Ground state of a quantum tree with six Dirichlet ends

The wires are AB, BE, DF, EH, IJ, JL, KN, BO, DO, GO, GO, IO, KO of length 1; AC, AD, EG, HI, HK, JM of length 3. On each, the Hamiltonian is −d²/dx². At an end marked O, ψ = 0. At the vertices A to N, ψ is continuous and its outgoing slopes add up to zero. Bound the lowest level λ₁.

Bounds are rounded outwards (lower ones down, upper ones up), and the tabulated energies are rounded up. Gaps come from the printed bounds.

The total length is 31, and cutting AC, DF, IJ, JL, JM or KN would isolate a part from O, so rearrangement onto an interval with one free end gives λ₁ ≥ π²/3844 ≥ 0.00256.

The torsion function w solves −w″ = 1. Its vertex values, named after the vertices, obey Σ(own − neighbour's)/ℓ = Σℓ/2, summed over a vertex's wires, of lengths ℓ:

10A − 6B − 2C − 2D = 21
−2A + 6B − 2E = 3
−2A + 2C = 9
−2A + 14D − 6F = 15
−6B + 14E − 2G − 6H = 15
−2D + 2F = 1
−2E + 14G = 15
−6E + 10H − 2I − 2K = 21
−2H + 14I − 6J = 15
−6I + 14J − 6L − 2M = 15
−2H + 14K − 6N = 15
−2J + 2L = 1
−2J + 2M = 9
−2K + 2N = 1

So (A, B, C, D, E, F, G, H, I, J, K, L, M, N) = (5286, 3514, 7707, 2532, 4449, 2801, 1212, 5118, 4104, 6525, 2490, 6794, 8946, 2759)/538.

wire | ℓ | w, with x from the first end | maximum | ∫w | ∫w²
AB | 1 | 2643/269 − 1503x/538 − x²/2 | 9.825 at A | 8.2618 | 69.162
AC | 3 | 2643/269 + 3x − x²/2 | 14.33 at C | 38.4758 | 498.863
AD | 3 | 2643/269 − 111x/538 − x²/2 | 9.825 at A | 24.0474 | 199.648
BE | 1 | 1757/269 + 602x/269 − x²/2 | 8.270 at E | 7.4839 | 56.262
DF | 1 | 1266/269 + x − x²/2 | 5.206 at F | 5.0397 | 25.420
EG | 3 | 4449/538 − 136x/269 − x²/2 | 8.270 at E | 18.0335 | 117.790
EH | 1 | 4449/538 + 469x/269 − x²/2 | 9.513 at H | 8.9746 | 80.674
HI | 3 | 2559/269 + 469x/538 − x²/2 | 9.893 at x = 469/538 | 27.9619 | 261.848
HK | 3 | 2559/269 − 69x/538 − x²/2 | 9.513 at H | 23.4619 | 189.790
IJ | 1 | 2052/269 + 5x − x²/2 | 12.13 at J | 9.9616 | 100.922
JL | 1 | 6525/538 + x − x²/2 | 12.63 at L | 12.4616 | 155.313
JM | 3 | 6525/538 + 3x − x²/2 | 16.63 at M | 45.3848 | 691.992
KN | 1 | 1245/269 + x − x²/2 | 5.128 at N | 4.9616 | 24.640
BO | 1 | 1757/269 − 3245x/538 − x²/2 | 6.532 at B | 3.3491 | 14.773
DO | 1 | 1266/269 − 2263x/538 − x²/2 | 4.706 at D | 2.4365 | 7.784
GO | 1 | 606/269 − 943x/538 − x²/2 | 2.253 at G | 1.2097 | 1.888
GO | 1 | 606/269 − 943x/538 − x²/2 | 2.253 at G | 1.2097 | 1.888
IO | 1 | 2052/269 − 3835x/538 − x²/2 | 7.628 at I | 3.8975 | 20.041
KO | 1 | 1245/269 − 2221x/538 − x²/2 | 4.628 at K | 2.3975 | 7.534

For a positive function, the least value of −w″/w is a lower bound (Barta), so λ₁ ≥ 1/max w ≥ 0.06013. As a trial state, w gives λ₁ ≤ ∫w/∫w² ≈ 249.010/2526.23, at most 0.09857.

Grounding one more vertex (ψ = 0 there) gives a lowest level of at most λ₂. The new torsion function peaks at 16.20 for A, 15.96 for B, 16.45 for C, 16.55 for D, 61/4 for E, 16.59 for F, 661/40 for G, 57/4 for H, 13.84 for I, 13.98 for J, 634/39 for K, 14.09 for L, 14.15 for M and 16.44 for N. With I grounded it has A = 607/65, B = 77/13, C = 1799/130, D = 298/65, E = 901/130, F = 661/130, G = 134/65, H = 459/65, J = 9/2, K = 261/65, L = 5, M = 9, N = 587/130 and peaks at C, so Barta gives λ₂ ≥ 0.0722.

The energy of w is 249.010/2526.23 ≈ 0.09857, and its variance is 31/2526.23 − 0.09857² ≈ 0.00256. Temple's inequality needs λ₂ above that energy, so 0.0722 is of no use with w. Each further step solves −v″ = w and replaces w by v. The table gives its energy and variance, and Temple's bound both with λ₂ ≥ 0.0722 and with λ₂ ≥ 0.112, which an exact count of levels proves.

step | upper | variance | lower, with 0.0722 | with 0.112 | smaller gap/upper | time so far
1 | 0.09857 | 0.00256 | no bound | no bound | – | <1 ms
2 | 0.09083 | 0.0002195 | no bound | 0.08046 | 11% | 3 ms
3 | 0.08857 | 7.90×10⁻⁵ | no bound | 0.08519 | 3.8% | 6 ms
4 | 0.087471 | 4.06×10⁻⁵ | no bound | 0.08581 | 1.9% | 10 ms

With the bound on λ₂ at 1.28 times the last energy, this converges slowly. On a wire of length ℓ, a solution of energy k² is fixed by its end values, which allows an exact count. The number of levels below k² is Σ⌊kℓ/π⌋ plus the number of negative Gaussian pivots of the vertex matrix with diagonal Σ cot kℓ and off-diagonals −1/sin kℓ.

Here every kℓ is below π, so only the pivots count.

k | pivots, A to N | count
0.2931 | 4.97, 7.53, 0.380, 6.48, 5.28, 1.42, 7.13, 2.52, 6.79, 5.69, 6.70, 1.20, 0.0086, 0.098 | 0
0.2932 | 4.97, 7.53, 0.380, 6.48, 5.28, 1.42, 7.12, 2.52, 6.78, 5.69, 6.70, 1.20, 0.0079, −0.032 | 1

The count alone gives 0.085907 ≤ λ₁ ≤ 0.085967.